Li₃He¹⁰⁺ as an irregular planar cluster: a lower bound from the local energy, built term by term

An electron moves around these fixed nuclei, with positions (x, y, z) in bohr:
  1: charge 2 at (0.5, −0.8, 0)
  2: charge 3 at (1, 0.3, 0)
  3: charge 3 at (−0.7, −0.4, 0)
  4: charge 3 at (−0.4, 0.5, 0)
E is the ground-state energy. In atomic units, without the constant repulsion between the nuclei, H = −∇²/2 + V, where V is the sum over the nuclei of −(charge)/(distance from the nucleus). Write Δ for ∇².
A variational calculation with many Gaussians gives E ≈ −11.88 (computed). The task is to prove a lower bound without a basis set.

Terms that are alike share a coefficient, and are written as sums:
  Σ is over all the nuclei
  Σ_A is over nucleus 1
  Σ_B is over nucleus 2
  Σ_C is over nucleus 3
  Σ_D is over nucleus 4
  Σ_K is over the pair (3, 4), 0.95 apart
  Σ_L is over the pair (1, 2), 1.2 apart
  Σ_N is over the pair (2, 4), 1.4 apart
  Σ_O is over the pair (1, 4), 1.6 apart
  Σ_U is over the triple (1, 2, 4)
Inside a sum, a, b and d are the electron's distances from the first, second and third nucleus. So |∇a| = 1 and Δa = 2/a, and c = ∇a·∇b is the cosine of the angle between the directions to the two nuclei. Also r² = x² + y² + z².

The local energy of φ = exp(−S) is
  W = Hφ/φ = V + ΔS/2 − |∇S|²/2.
For any state ψ, integration by parts gives ⟨ψ|H − W|ψ⟩ = ∫|∇ψ − ψ∇φ/φ|²/2 ≥ 0, so E ≥ inf W (Barta's inequality). Here S must be finite inside the region. It may have cusps, but no kink across a surface, which would add a delta function to W. W is concave in the coefficients of S, so optimizing them is a convex problem with one constraint for each configuration, and only a few constraints are active. Adding a multiple of f to S changes W at the rate Δf/2 − ∇S·∇f. It can raise the best bound by at most its coefficient times the sum of these rates, weighted by the active constraints' Lagrange multipliers. Limits are for ε → 0⁺. Where W diverges, the constraint is that its leading coefficient is not negative, and the rates are those of that coefficient. The rates use the printed coefficients. Multipliers and optimized values are only computed. The multipliers add up to 1, apart from those where W diverges, and negligible ones are left out. “Proved” means that W ≥ the bound was verified for all configurations by interval arithmetic on boxes, with 1/r as a coordinate far away, and with each pole bounded through its coefficient. Proved bounds are rounded down, and the gaps and their percentages come from the bounds and E as printed.

Start with S = α Σ_A(a) + β Σ_B(a) + γ Σ_C(a) + δ Σ_D(a), a product of orbitals on all the nuclei. W's poles at the nuclei must not be negative, so α ≥ 2, β ≥ 3, γ ≥ 3 and δ ≥ 3. But far away all the ∇a are parallel, so |∇S|² tends to at least 121, and the best bound is only −121/2. S needs each cusp only near its own nucleus.

Each new term comes from a scan of simple ones, with additive constants sized from the variational calculation. Every candidate in turn is added, with all the coefficients roughly optimized, and one is picked by how close its bound comes to the computed E, with a penalty for a long formula. The other candidates shown are sampled afterwards, favouring those that gain, but leaving out any that beat it or nearly tie. Pairs of the candidates shown are tried too, though some may be skipped. A pair is kept only if it looks clearly better than those tried that include the term picked and have no tiny coefficient. The search also tries dropping a term that it added earlier. These tries are reported only when they are adopted.

Round 1. About 430 candidates are tried for a term ηf, including these:
  f = Σ_O(ln(a + b)), Δf = Σ_O(2/(a(a + b)) + 2/(b(a + b)) − 2(1 + c)/(a + b)²).
  f = y²/(0.2 + r²)², Δf = 2/(0.2 + r²)² − 28y²/(0.2 + r²)³ + 24r²y²/(0.2 + r²)⁴.
  f = (x³ − 3xy²)/(0.5 + r²)³, Δf = −54x³/(0.5 + r²)⁴ + 162xy²/(0.5 + r²)⁴ + 48r²x³/(0.5 + r²)⁵ − 144r²xy²/(0.5 + r²)⁵.
  f = ln(Σ(exp(−2.5a))), for which, with m for the sum, ∇m = Σ((−2.5 exp(−2.5a))∇a), Δm = Σ((6.25 − 5/a) exp(−2.5a)) and Δf = Δm/m − |∇m|²/m².
  f = ln(Σ(a)), for which, with m for the sum, ∇m = Σ((1)∇a), Δm = Σ(2/a) and Δf = Δm/m − |∇m|²/m².
  f = xy/√(0.2 + r²), Δf = 3r²xy/((0.2 + r²)²√(0.2 + r²)) − 7xy/((0.2 + r²)√(0.2 + r²)).
  f = Σ_K(ln(0.5 + (a − b)²)), Δf = Σ_K(4(a − b)/(a(0.5 + (a − b)²)) − 4(a − b)/(b(0.5 + (a − b)²)) + 4(1 − c)/(0.5 + (a − b)²) + 8(a − b)²(c − 1)/(0.5 + (a − b)²)²).
With all the coefficients optimized again:
  f | best η | bound
  Σ_O(ln(a + b)) | 2.4 | −42.9
  y²/(0.2 + r²)² | no gain (meaning under about 1% of what is left to gain)
  (x³ − 3xy²)/(0.5 + r²)³ | no gain
  ln(Σ(exp(−2.5a))) | −1.3 | −12.5
  ln(Σ(a)) | 6.3 | −48.7
  xy/√(0.2 + r²) | no gain
  Σ_K(ln(0.5 + (a − b)²)) | −1.3 | −32.6
Keep ln(Σ(exp(−2.5a))), so that S = α Σ_A(a) + β Σ_B(a) + γ Σ_C(a) + δ Σ_D(a) + η ln(Σ(exp(−2.5a))).
With η = −1.25, δ = 0.35, γ = 0.4, β = 0.2 and α = 0.05, E ≥ −12.51 is proved, which leaves a gap of 0.63 to the computed E.
At the optimum, the active constraints are:
  (1) (−0.21, 0.02, 0.31), 0.60 from nucleus 4: multiplier 0.66
  (2) (−0.46, 0.68, 0), 0.19 from nucleus 4: multiplier 0.18
  (3) (−0.82, −0.53, 0), 0.18 from nucleus 3: multiplier 0.16

Round 2. About 420 candidates are tried for a term ζf, including these:
  f = ln(10 Σ_A(exp(−3a)) + Σ_B(exp(−3a)) + Σ_C(exp(−3a)) + Σ_D(exp(−3a))).
  f = ln(2 Σ_A(exp(−3a)) + Σ_B(exp(−3a)) + Σ_C(exp(−3a)) + Σ_D(exp(−3a))).
  f = ln(5 Σ_A(exp(−4a)) + Σ_B(exp(−4a)) + Σ_C(exp(−4a)) + Σ_D(exp(−4a))).
  f = Σ_N(1/(a + b)), Δf = Σ_N(−2/(a(a + b)²) − 2/(b(a + b)²) + 4(1 + c)/(a + b)³).
  f = Σ_L(ln(a + b)), Δf = Σ_L(2/(a(a + b)) + 2/(b(a + b)) − 2(1 + c)/(a + b)²).
With all the coefficients optimized again:
  f | rates at (1), (2), (3) | weighted sum | best ζ | bound
  ln(10 Σ_A(exp(−3a)) + Σ_B(exp(−3a)) + Σ_C(exp(−3a)) + Σ_D(exp(−3a))) | 1.16, −2.18, −1.61 | 0.12 | no gain
  ln(2 Σ_A(exp(−3a)) + Σ_B(exp(−3a)) + Σ_C(exp(−3a)) + Σ_D(exp(−3a))) | 2.2, −3.0, −3.5 | 0.35 | 0.72 | −12.35
  ln(5 Σ_A(exp(−4a)) + Σ_B(exp(−4a)) + Σ_C(exp(−4a)) + Σ_D(exp(−4a))) | 4.4, −4.8, −5.4 | 1.2 | 0.12 | −12.38
  Σ_N(1/(a + b)) | −0.065, 0.64, 0.73 | 0.19 | 0.15 | −12.48
  Σ_L(ln(a + b)) | 0.68, −1.6, −1.5 | −0.079 | no gain
Keep ln(2 Σ_A(exp(−3a)) + Σ_B(exp(−3a)) + Σ_C(exp(−3a)) + Σ_D(exp(−3a))), so that S = α Σ_A(a) + β Σ_B(a) + γ Σ_C(a) + δ Σ_D(a) + η ln(Σ(exp(−2.5a))) + ζ ln(2 Σ_A(exp(−3a)) + Σ_B(exp(−3a)) + Σ_C(exp(−3a)) + Σ_D(exp(−3a))).
With ζ = 0.7, η = −2.17, δ = 0.3, γ = 0.25, β = 0.1 and α = 0.08, E ≥ −12.36 is proved, which leaves a gap of 0.48.
At the optimum, the active constraints are:
  (1) (−0.29, 0.31, 0.35), 0.41 from nucleus 4: multiplier 0.46
  (2) (−0.05, −0.15, 0), 0.70 from nucleus 3: multiplier 0.25
  (3) (−0.51, 0.67, 0), 0.20 from nucleus 4: multiplier 0.18
  (4) (−0.83, −0.48, 0), 0.15 from nucleus 3: multiplier 0.11

Round 3. About 410 candidates are tried for a term κf, including these:
  f = Σ_K(ln(a + b)), Δf = Σ_K(2/(a(a + b)) + 2/(b(a + b)) − 2(1 + c)/(a + b)²).
  f = Σ_K(a/(1 + b)), Δf = Σ_K(2/(a(1 + b)) − 2a/(b(1 + b)²) − 2c/(1 + b)² + 2a/(1 + b)³).
  f = Σ_O(1/(a² + b²)), Δf = Σ_O(−12/(a² + b²)² + 8a²/(a² + b²)³ + 8b²/(a² + b²)³ + 16abc/(a² + b²)³).
  f = ln(Σ_A(exp(−3a)) + Σ_B(exp(−3a)) + 0.03 Σ_C(exp(−3a)) + Σ_D(exp(−3a))).
  f = Σ_O(ab/(0.1 + a + b)), Δf = Σ_O(2a/(b(0.1 + a + b)) + 2b/(a(0.1 + a + b)) + 2c/(0.1 + a + b) − 2a(2 + c)/(0.1 + a + b)² − 2b(2 + c)/(0.1 + a + b)² + 4ab(1 + c)/(0.1 + a + b)³).
  f = Σ_K(a/(0.1 + b)), Δf = Σ_K(2/(a(0.1 + b)) − 2a/(b(0.1 + b)²) − 2c/(0.1 + b)² + 2a/(0.1 + b)³).
  f = Σ_U(1/(a + b + d)).
With all the coefficients optimized again:
  f | rates at (1), (2), (3), (4) | weighted sum | best κ | bound
  Σ_K(ln(a + b)) | −0.73, 0.031, −1.8, −0.97 | −0.76 | −0.18 | −12.21
  Σ_K(a/(1 + b)) | 0.23, 0.30, −2.4, 1.2 | −0.12 | −0.23 | −12.33
  Σ_O(1/(a² + b²)) | −0.021, −3.9, 1.4, 1.4 | −0.58 | −0.019 | −12.34
  ln(Σ_A(exp(−3a)) + Σ_B(exp(−3a)) + 0.03 Σ_C(exp(−3a)) + Σ_D(exp(−3a))) | 0.92, 0.49, −3.0, 4.4 | 0.49 | 0.067 | −12.33
  Σ_O(ab/(0.1 + a + b)) | −0.38, 0.017, 0.54, −1.3 | −0.22 | −0.72 | −12.24
  Σ_K(a/(0.1 + b)) | 6.2, 1.3, 11, 2.0 | 5.4 | 0.0012 | −12.34
  Σ_U(1/(a + b + d)) | −0.0029, −0.53, 0.51, 0.46 | 0.0086 | no gain
Keep Σ_K(ln(a + b)), so that S = α Σ_A(a) + β Σ_B(a) + γ Σ_C(a) + δ Σ_D(a) + η ln(Σ(exp(−2.5a))) + ζ ln(2 Σ_A(exp(−3a)) + Σ_B(exp(−3a)) + Σ_C(exp(−3a)) + Σ_D(exp(−3a))) + κ Σ_K(ln(a + b)).
With κ = −0.18, ζ = 0.7, η = −2.165, δ = 0.42, γ = 0.38, β = 0.12 and α = 0.08, E ≥ −12.22 is proved, which leaves a gap of 0.34.
At the optimum, the active constraints are:
  (1) (−0.04, −0.17, 0.23), 0.74 from nucleus 3: multiplier 0.33
  (2) (−0.3, 0.33, 0.39), 0.44 from nucleus 4: multiplier 0.2
  (3) (−0.47, 0.76, 0), 0.27 from nucleus 4: multiplier 0.17
  (4) (−0.49, 0.27, 0), 0.25 from nucleus 4: multiplier 0.17
  (5) (1.27, 0.33, 0), 0.27 from nucleus 2: multiplier 0.07
  (6) (−0.825, −0.467, 0), 0.14 from nucleus 3: multiplier 0.06

Round 4. About 410 candidates are tried for a term νf, including these:
  f = Σ_B(1/(0.05 + a²)), Δf = Σ_B(8a²/(0.05 + a²)³ − 6/(0.05 + a²)²).
  f = x²/(0.5 + r²)², Δf = 2/(0.5 + r²)² − 28x²/(0.5 + r²)³ + 24r²x²/(0.5 + r²)⁴.
  f = 1/Σ(a), for which, with m for the sum, ∇m = Σ((1)∇a), Δm = Σ(2/a) and Δf = 2|∇m|²/m³ − Δm/m².
  f = ln(0.03 Σ_A(exp(−1.5a)) + Σ_B(exp(−1.5a)) + Σ_C(exp(−1.5a)) + Σ_D(exp(−1.5a))).
The rates are left out, because not all their weighted sums are reliable.
With all the coefficients optimized again:
  f | best ν | bound
  Σ_B(1/(0.05 + a²)) | 0.00078 | −12.21
  x²/(0.5 + r²)² | 0.018 | −12.21
  1/Σ(a) | no gain
  ln(0.03 Σ_A(exp(−1.5a)) + Σ_B(exp(−1.5a)) + Σ_C(exp(−1.5a)) + Σ_D(exp(−1.5a))) | −0.88 | −12.18
Keep ln(0.03 Σ_A(exp(−1.5a)) + Σ_B(exp(−1.5a)) + Σ_C(exp(−1.5a)) + Σ_D(exp(−1.5a))), so that S = α Σ_A(a) + β Σ_B(a) + γ Σ_C(a) + δ Σ_D(a) + η ln(Σ(exp(−2.5a))) + ζ ln(2 Σ_A(exp(−3a)) + Σ_B(exp(−3a)) + Σ_C(exp(−3a)) + Σ_D(exp(−3a))) + κ Σ_K(ln(a + b)) + ν ln(0.03 Σ_A(exp(−1.5a)) + Σ_B(exp(−1.5a)) + Σ_C(exp(−1.5a)) + Σ_D(exp(−1.5a))).
With ν = −0.9, κ = −0.21, ζ = 0.4, η = −1.37, δ = 0.38, γ = 0.285, β = 0.03 and α = 0.076, E ≥ −12.2 is proved, which leaves a gap of 0.32.
At the optimum, the active constraints with the largest multipliers, apart from those where W diverges, are:
  (1) (−0.42, 0.81, 0), 0.31 from nucleus 4: multiplier 0.267
  (2) (−0.13, −0.14, 0.24), 0.67 from nucleus 3: multiplier 0.26
  (3) (−0.41, 0.27, 0), 0.23 from nucleus 4: multiplier 0.2
  (4) (−0.32, 0.44, 0.4), 0.41 from nucleus 4: multiplier 0.18

Round 5. About 400 candidates are tried for a term τf, including these:
  f = ln(Σ_A(exp(−3a)) + Σ_B(exp(−3a)) + Σ_C(exp(−3a)) + 1.5 Σ_D(exp(−3a))).
  f = Σ_D(1/(0.05 + a²)), Δf = Σ_D(8a²/(0.05 + a²)³ − 6/(0.05 + a²)²).
  f = Σ_L((a − b)³), Δf = Σ_L(−6a²/b + 30a + 6b²/a − 30b − 12ac + 12bc).
  f = Σ_L((a − b)²), Δf = Σ_L(12 − 4a/b − 4b/a − 4c).
  f = Σ_N(1/(a + b)).
  f = Σ_O(ab/(0.1 + a + b)).
  f = ln(Σ_A(exp(−3a)) + Σ_B(exp(−3a)) + Σ_C(exp(−3a)) + 0.03 Σ_D(exp(−3a))).
With all the coefficients optimized again:
  f | best τ | bound
  ln(Σ_A(exp(−3a)) + Σ_B(exp(−3a)) + Σ_C(exp(−3a)) + 1.5 Σ_D(exp(−3a))) | no gain
  Σ_D(1/(0.05 + a²)) | 0.00026 | −12.18
  Σ_L((a − b)³) | no gain
  Σ_L((a − b)²) | no gain
  Σ_N(1/(a + b)) | 0.056 | −12.18
  Σ_O(ab/(0.1 + a + b)) | −0.22 | −12.17
  ln(Σ_A(exp(−3a)) + Σ_B(exp(−3a)) + Σ_C(exp(−3a)) + 0.03 Σ_D(exp(−3a))) | 0.11 | −12.13
Keep ln(Σ_A(exp(−3a)) + Σ_B(exp(−3a)) + Σ_C(exp(−3a)) + 0.03 Σ_D(exp(−3a))), so that S = α Σ_A(a) + β Σ_B(a) + γ Σ_C(a) + δ Σ_D(a) + η ln(Σ(exp(−2.5a))) + ζ ln(2 Σ_A(exp(−3a)) + Σ_B(exp(−3a)) + Σ_C(exp(−3a)) + Σ_D(exp(−3a))) + κ Σ_K(ln(a + b)) + ν ln(0.03 Σ_A(exp(−1.5a)) + Σ_B(exp(−1.5a)) + Σ_C(exp(−1.5a)) + Σ_D(exp(−1.5a))) + τ ln(Σ_A(exp(−3a)) + Σ_B(exp(−3a)) + Σ_C(exp(−3a)) + 0.03 Σ_D(exp(−3a))).
With τ = 0.1, ν = −0.8, κ = −0.16, ζ = 0.5, η = −1.62, δ = 0.24, γ = 0.417, β = 0.1 and α = 0.063, E ≥ −12.14 is proved, which leaves a gap of 0.26.

So far, S = 0.063 Σ_A(a) + 0.1 Σ_B(a) + 0.417 Σ_C(a) + 0.24 Σ_D(a) − 1.62 ln(Σ(exp(−2.5a))) + 0.5 ln(2 Σ_A(exp(−3a)) + Σ_B(exp(−3a)) + Σ_C(exp(−3a)) + Σ_D(exp(−3a))) − 0.16 Σ_K(ln(a + b)) − 0.8 ln(0.03 Σ_A(exp(−1.5a)) + Σ_B(exp(−1.5a)) + Σ_C(exp(−1.5a)) + Σ_D(exp(−1.5a))) + 0.1 ln(Σ_A(exp(−3a)) + Σ_B(exp(−3a)) + Σ_C(exp(−3a)) + 0.03 Σ_D(exp(−3a)))
gives E ≥ −12.14. The gap is 2.2% of the binding energy, −E.

The search went further. Those steps are left out, as each gained little or was not proved, but they did lead to a better bound. The best one proved is E ≥ −12.11, which leaves a gap of 0.23, and comes from
  S = 0.06 Σ_A(a) + 0.08 Σ_B(a) + 0.4 Σ_C(a) + 0.21 Σ_D(a) − 1.58 ln(Σ(exp(−2.5a))) + 0.4 ln(2 Σ_A(exp(−3a)) + Σ_B(exp(−3a)) + Σ_C(exp(−3a)) + Σ_D(exp(−3a))) − 0.16 Σ_K(ln(a + b)) − 0.87 ln(0.03 Σ_A(exp(−1.5a)) + Σ_B(exp(−1.5a)) + Σ_C(exp(−1.5a)) + Σ_D(exp(−1.5a))) + 0.1 ln(Σ_A(exp(−3a)) + Σ_B(exp(−3a)) + Σ_C(exp(−3a)) + 0.03 Σ_D(exp(−3a))) + 0.06 ln(Σ_A(exp(−4a)) + 10 Σ_B(exp(−4a)) + Σ_C(exp(−4a)) + Σ_D(exp(−4a))).